Spin- and valley-polarized electrons in graphene's n = 1 Landau level at ν = 2/7 with Rytova–Keldysh repulsion: bounds in the thermodynamic limit

Spin- and valley-polarized electrons are restricted to graphene's n = 1 Landau level of the infinite plane, at filling ν = 2/7. In units of the magnetic length ℓ and e²/ℓ, the potential's Fourier transform is 2πf(q)/q with f = 1/(1 + 2 q), the level's form factor is F(q) exp(−q²/4) with F = 1 − (1/4) q², and a uniform background cancels the q = 0 term. Bound e, the least energy per particle of a translation-invariant state.

Bounds are rounded outwards (lower ones down, upper ones up). Gaps come from the printed numbers.

A full level has the exchange energy −X, with X = ½∫ f F² exp(−q²/2) dq ≈ 0.23616 (rounded up), and uniform Hartree–Fock has e₀ = −νX ≈ −0.0675. Fourier components b_G of the local filling add Σ b_G² U(G)/(2ν), where U is the direct minus the exchange potential. These periodic states (the crystals are triangular), averaged over translations, bound e from above. Each shows its first shells with |b_G| > 0.002, with U at the unrounded G, and r collects the other shells and the rounding.
Stripes of wave number 1.3, G ≈ 1.30, 2.60, 3.90: e₀ + (7/4)·[2·0.249²·(−0.390) + 2·0.155²·(−0.320) + 2·0.046²·(−0.234) + r] ≤ −0.184, with r ≈ −0.002.
Electron crystal, G ≈ 1.44, 2.49, 2.88: e₀ + (7/4)·[6·0.170²·(−0.396) + 6·0.060²·(−0.329) + 6·0.036²·(−0.299) + r] ≤ −0.2048, with r ≈ −0.0004.
Two-electron bubbles, G ≈ 1.02, 1.76, 2.04: e₀ + (7/4)·[6·0.163²·(−0.332) + 6·0.029²·(−0.386) + 6·0.004²·(−0.366) + r] ≤ −0.183, with r ≈ −0.0113.
Three-electron bubbles, G ≈ 0.83, 1.44, 1.66: e₀ + (7/4)·[6·0.162²·(−0.230) + 6·0.024²·(−0.396) + 6·0.009²·(−0.391) + r] ≤ −0.155, with r ≈ −0.0123.

The pair projector on relative angular momentum m has the Fourier transform 4π L_m(q²) exp(−q²/2), with Laguerre's L_m. A positive-definite interaction costs at least its Hartree energy less its self-energy, which for that projector is ν − (−1)^m per particle. Pairs with even m don't occur, so their energies can be changed freely, and the others can be lowered. So add any pair energies w_m with w_m ≤ 0 for odd m and P(q) = f F² + 2q Σ w_m L_m(q²) ≥ 0 for q ≥ 0. Then e ≥ −X − (5/7) Σ_even w_m + (9/7) Σ_odd w_m.
With w₀, …, w₂ = −0.0281, −0.0122, 0, Σ w_m L_m(x) = −0.0403 + 0.0122 x, at x = q². An exact root count shows P ≥ 0, with a local minimum of 0.00016 at q ≈ 1.67. So e ≥ −0.23616 + (−5/7)·(−0.0281) + (9/7)·(−0.0122) ≥ −0.2318.
With w₀, …, w₄ = −0.0684, −0.032, −0.0128, −0.003, 0, Σ w_m L_m(x) = −0.1162 + 0.0666 x − 0.0218 x²/2! + 0.003 x³/3!, at x = q². An exact root count shows P ≥ 0, with local minima of 0.00029 at q ≈ 1.48 and 0.0070 at q ≈ 2.90. So e ≥ −0.23616 + (−5/7)·(−0.0812) + (9/7)·(−0.035) ≥ −0.2232.

The table gives the best such bound, with w_m to six places, as more m are used, so its rows are separate certificates that can beat the more coarsely rounded working above. It also describes the dual optimum (uncertified): the rings where P = 0, which carry all its structure factor, and its pairs per particle in each channel, which would be 4/7 without correlations.
m ≤ | e ≥ | gap | first rings, q | pairs, m = 1, 3, … | time
0 | −0.2362 | 23% | – | – | 30 ms
2 | −0.2318 | 20% | 1.67 | 0 | 70 ms
4 | −0.2231 | 13% | 1.48, 2.91 | 0, 0 | 0.1 s
6 | −0.2222 | 13% | 1.46, 2.68, 3.83 | 0, 0, 1.07 | 0.1 s
8 | −0.2222 | 13% | 1.46, 2.68, 3.83 | 0, 0, 1.07, 3.00 | 0.2 s
12 | −0.2221 | 13% | 1.45, 2.56, 3.29 | 0, 0, 1.25, 2.13 | 0.2 s
20 | −0.2219 | 12% | 1.44, 2.31, 2.86 | 0, 0, 1.37, 1.78 | 0.4 s
32 | −0.2219 | 12% | 1.44, 2.28, 2.80 | 0, 0, 1.37, 1.78 | 0.5 s
So −0.2219 ≤ e ≤ −0.2048, with the lower bound from the row m ≤ 20, whose own certificate isn't printed. Gaps are shares of e₀ − (−0.2048) = 0.1373, and include the trial state's error.

Other fillings, with m ≤ 20:
ν | e ≥ | e ≤ | best state tried
1/6 | −0.1970 | −0.1884 | electron crystal
1/4 | −0.2165 | −0.2018 | electron crystal
1/3 | −0.2273 | −0.2073 | electron crystal
2/5 | −0.2318 | −0.2092 | electron crystal
1/2 | −0.2354 | −0.2108 | electron crystal